16 free fermions in a polyomino of 14 squares

A B · C · ·
D E F G H I
J K L M N ·

A to N are unit squares. Spinless fermions fill the lowest 16 levels λₙ of the continuum −∇² in their union, which has hard walls. Bound each level and the total energy. Which level is sin πx sin πy?

Bounds are rounded outwards (lower ones down, upper ones up). Gaps and percentages come from the printed bounds.

With area 14, the Li–Yau bound on the sum is 2π×16²/14 ≥ 114.8. Cutting the region into rectangles, and freeing each side that isn't entirely wall, lowers every level. A rectangle's levels are π² times the sum of (half-waves/length)² along x and y:

piece | size | hard on | levels/π²
AB | 2×1 | left, right, top | (1/2)² + (1/2)² = 1/2; 1 + (1/2)² = 5/4; too high: (1/2)² + (3/2)² = 5/2
C | 1×1 | left, right, top | 1 + (1/2)² = 5/4; too high: 1 + (3/2)² = 13/4
DEFGHJKLMN | 5×2 | left, bottom | (1/10)² + (1/4)² = 29/400; (3/10)² + (1/4)² = 61/400; (1/2)² + (1/4)² = 5/16; (7/10)² + (1/4)² = 221/400; (1/10)² + (3/4)² = 229/400; (3/10)² + (3/4)² = 261/400; (1/2)² + (3/4)² = 13/16; (9/10)² + (1/4)² = 349/400; (7/10)² + (3/4)² = 421/400; (11/10)² + (1/4)² = 509/400; (9/10)² + (3/4)² = 549/400; (1/10)² + (5/4)² = 629/400; too high: (3/10)² + (5/4)² = 661/400
I | 1×1 | right, bottom, top | (1/2)² + 1 = 5/4; too high: (3/2)² + 1 = 13/4

Hard partitions raise every level:

piece | size | levels/π²
ABDEJK | 2×3 | (1/2)² + (1/3)² = 13/36; (1/2)² + (2/3)² = 25/36; 1 + (1/3)² = 10/9; (1/2)² + 1 = 5/4; 1 + (2/3)² = 13/9; 1 + 1 = 2; (1/2)² + (4/3)² = 73/36; too high: (3/2)² + (1/3)² = 85/36
C, I | 1×1 | 1 + 1 = 2; too high: 1 + 2² = 5
FGHLMN | 3×2 | (1/3)² + (1/2)² = 13/36; (2/3)² + (1/2)² = 25/36; (1/3)² + 1 = 10/9; 1 + (1/2)² = 5/4; (2/3)² + 1 = 13/9; 1 + 1 = 2; (4/3)² + (1/2)² = 73/36; too high: (1/3)² + (3/2)² = 85/36

Crouzeix–Raviart levels μₙ on triangles of diameter at most h give 1/λₙ ≤ 1/μₙ + (0.1893h)² (Liu). This proves λ₂₁ ≥ 25.2, which lets the Lehmann–Goerisch method turn 20 piecewise polynomial Ritz functions into lower bounds. Level by level, there are four lower bounds and two upper ones:

n | ≥ cut | ≥ enclosing 6×3 box | ≥ Liu | ≥ Lehmann | ≤ Ritz | ≤ partitioned
1 | 0.71 | 1.37 | 2.40 | 2.42122 | 2.42123 | 3.57
2 | 1.50 | 2.19 | 3.28 | 3.31113 | 3.31115 | 3.57
3 | 3.08 | 3.56 | 5.17 | 5.21001 | 5.21002 | 6.86
4 | 4.93 | 4.66 | 6.60 | 6.65724 | 6.65726 | 6.86
5 | 5.45 | 5.48 | 8.02 | 8.11264 | 8.11268 | 10.97
6 | 5.65 | 5.48 | 8.92 | 9.05239 | 9.05245 | 10.97
7 | 6.43 | 6.85 | 10.41 | 10.54240 | 10.54245 | 12.34
8 | 8.01 | 7.95 | 11.07 | 11.20180 | 11.20185 | 12.34
9 | 8.61 | 8.77 | 12.52 | 12.68407 | 12.68413 | 14.26
10 | 10.38 | 10.14 | 12.77 | 12.92378 | 12.92384 | 14.26
11 | 12.33 | 10.96 | 14.30 | 14.51008 | 14.51017 | 19.74
12 | 12.33 | 10.96 | 14.84 | 15.07761 | 15.07772 | 19.74
13 | 12.33 | 11.24 | 16.02 | 16.27869 | 16.27889 | 19.74
14 | 12.55 | 12.33 | 17.14 | 17.42489 | 17.42511 | 19.74
15 | 13.54 | 14.25 | 19.27 | 19.58664 | 19.58817 | 20.02
16 | 15.51 | 14.25 | 19.35 | 19.73918 | 19.73922 | 20.02

Below, bracketing sums the cut and partitioned columns, and the finer Liu row and the last row sum theirs. The other rows are separate runs. Rows with a polynomial degree use Lehmann–Goerisch and Ritz, on meshes that are plain or graded towards the re-entrant corners. Liu's totals are compared with the last upper bound.

method | size | total ≥ | total ≤ | gap/upper | time
bracketing | 4 and 4 pieces | 133 | 215 | 38% | –
Liu, h = 0.50 | 316 edges | 152.3 | – | 18% | 60 ms
Liu, h = 0.13 | 5296 edges | 182.0 | – | 1.5% | 0.8 s
degree 2 | 93 functions | no bound, as Ritz value 20 is 28.04 | 198.1 | – | 10 ms
degree 3 | 223 functions | 182.0 | 185.7 | 2.0% | 40 ms
degree 3, graded | 631 functions | 183.7 | 185.2 | 0.81% | 60 ms
degree 5, graded | 2971 functions | 184.7337 | 184.7364 | 0.0015% | 0.2 s

The function sin πx sin πy vanishes on every grid line, so 2π² = 19.739… is an exact level. Only the enclosure of λ₁₆ contains it, and λ₁₇ ≥ 21.09789, so it is that level, and simple. It has 14 nodal domains, where Courant's theorem allows 16.